Three qubits, and one mode with transverse coupling

With Pauli matrices X, Y, Z and an untruncated oscillator a, in units of a's quantum,
H = Z₁ + Z₂ + Z₃ + a†a + 0.8(X₁ + X₂ + X₃)(a + a†).
Bound the ground energy E from below, by sums of squares and by constraints on the ground state's moments.

Bounds are rounded outwards (lower ones down, upper ones up). Gaps and percentages come from the printed numbers, unless stated otherwise.

H is real and commutes with Z₁Z₂Z₃(−1)^(a†a) and permutations of the qubits. A Ritz state with up to 25 quanta gives E ≤ −6.16786, which is S ≈ 3.17 below the uncoupled level at −3.000. Dropping the square A†A with A = 0.8(X₁ + X₂ + X₃) + a leaves −1.92 + Z₁ + Z₂ + Z₃ − 1.28(X₁X₂ + X₁X₃ + X₂X₃), so E ≥ −6.5311, a gap of 0.11 S.

Any other squares A†A may be dropped too, if what remains acts on the qubits alone. Letting A combine a, a† and qubit operators of the same symmetry gives −6.2052, closing 90% of that gap. Further terms in A, the best pair first, with the runners-up in brackets:
(X₁X₂a + X₁X₃a + X₂X₃a) and (X₁X₂a† + X₁X₃a† + X₂X₃a†): −6.1761, 98% closed (in their place, the pair with (Z₁Z₂a + Z₁Z₃a + Z₂Z₃a) would reach about −6.1884 and that with (Y₁Y₂a + Y₁Y₃a + Y₂Y₃a) −6.1932).
Z₁Z₂Z₃a and Z₁Z₂Z₃a†: −6.1727, 99% closed (in their place, the pair with (Y₁Y₂Z₃a + Y₁Z₂Y₃a + Z₁Y₂Y₃a) would reach about −6.1734 and that with (Y₁Y₂a + Y₁Y₃a + Y₂Y₃a) −6.1734).
(X₁X₂Z₃a + X₁Z₂X₃a + Z₁X₂X₃a) and (X₁X₂Z₃a† + X₁Z₂X₃a† + Z₁X₂X₃a†): −6.1699, 99% closed (in their place, the pair with (Z₁a + Z₂a + Z₃a) would reach about −6.1722 and that with (Y₁Y₂Z₃a + Y₁Z₂Y₃a + Z₁Y₂Y₃a) −6.1724).

Allowing every A that is linear in the oscillator is the same as minimizing ⟨H⟩ over moments of degree 2 with all ⟨A†A⟩ ≥ 0, and gives −6.1694. An eigenstate also has ⟨[H, O]⟩ = 0, which that optimum violates. Of the most violated cases, these four gain most, with shares from unrounded bounds:
[H, X₁X₂a²] = −1.6(X₁a + X₂a) − 1.6X₁X₂X₃a − 2X₁X₂a² + 2i(X₁Y₂a² + Y₁X₂a²) has the mean −0.026. Imposed alone, it closes 1.3% of what is left.
[H, X₁Y₂Y₃a] = −0.8Y₂Y₃ + 0.8i(X₁Y₂Z₃ + X₁Z₂Y₃) − 2i(X₁X₂Y₃a + X₁Y₂X₃a − Y₁Y₂Y₃a) − X₁Y₂Y₃a + 1.6i(X₁Y₂Z₃a² + X₁Y₂Z₃a†a + X₁Z₂Y₃a² + X₁Z₂Y₃a†a) has the mean 0.0059. Imposed alone, it closes under 1% of what is left.
[H, X₁X₂X₃a] = −0.8(X₁X₂ + X₁X₃ + X₂X₃) − X₁X₂X₃a + 2i(X₁X₂Y₃a + X₁Y₂X₃a + Y₁X₂X₃a) has the mean −0.0037. Imposed alone, it closes under 1% of what is left.
[H, X₁Z₂a] = −0.8Z₂ − 0.8iX₁Y₂ − 0.8X₁Z₂X₃ − X₁Z₂a + 2iY₁Z₂a − 1.6i(X₁Y₂a² + X₁Y₂a†a) has the mean 0.0035. Imposed alone, it closes under 1% of what is left.
A ground state has ⟨O†[H, O]⟩ ≥ 0 as well, since O cannot lower its energy. One case limits the fourth moment:
O = a²: ⟨1.6(X₁a†²a + X₂a†²a + X₃a†²a) + 2a†²a²⟩ ≤ 0.

In the table O runs over the products whose commutator fits the degree, and ⟨Oᵢ†[H, Oⱼ]⟩ is a positive matrix. A row keeps the bound from a subset of its constraints if that came out higher.
constraints | moments | lower bound | gap/S | time
degree 2: squares | 35 | −6.1694 | 4.9e-4 | 20 ms
and [H, O] | 35 | −6.16865 | 2.5e-4 | 20 ms
and O†[H, O] | 35 | −6.16838 | 1.6e-4 | 0.1 s
degree 4: squares alone | 83 | −6.1694 | 4.9e-4 | 80 ms
and O†[H, O] for O = a² | 83 | −6.1692 | 4.2e-4 | 80 ms
and [H, O] | 83 | −6.16814 | 8.8e-5 | 80 ms
and O†[H, O] | 83 | −6.16814* | 8.8e-5 | 1 s
*Proved, but the solver was too inaccurate to tell whether these constraints give more.
Squares of degree 4 alone gain nothing, as their quartic terms cannot cancel. The solver's residuals are bounded with the ground state's ‖aᵏψ‖ ≤ 2.4ᵏ, which follows from taking those powers for O. Maximizing ⟨H⟩ under the last row's constraints gives E ≤ −6.1647 with no trial state.

With ⟨H⟩ held below the Ritz bound, the sixth row encloses these moments of the equal mixture of ground states:
moment | first row's optimum (uncertified) | proved
⟨Z₁⟩ | −0.274 | [−0.274, −0.272]
⟨X₁a⟩ | −2.220 | [−2.223, −2.217]
⟨a²⟩ | 5.327 | [5.32, 5.34]
⟨a†a⟩ | 5.307 | [5.29, 5.32]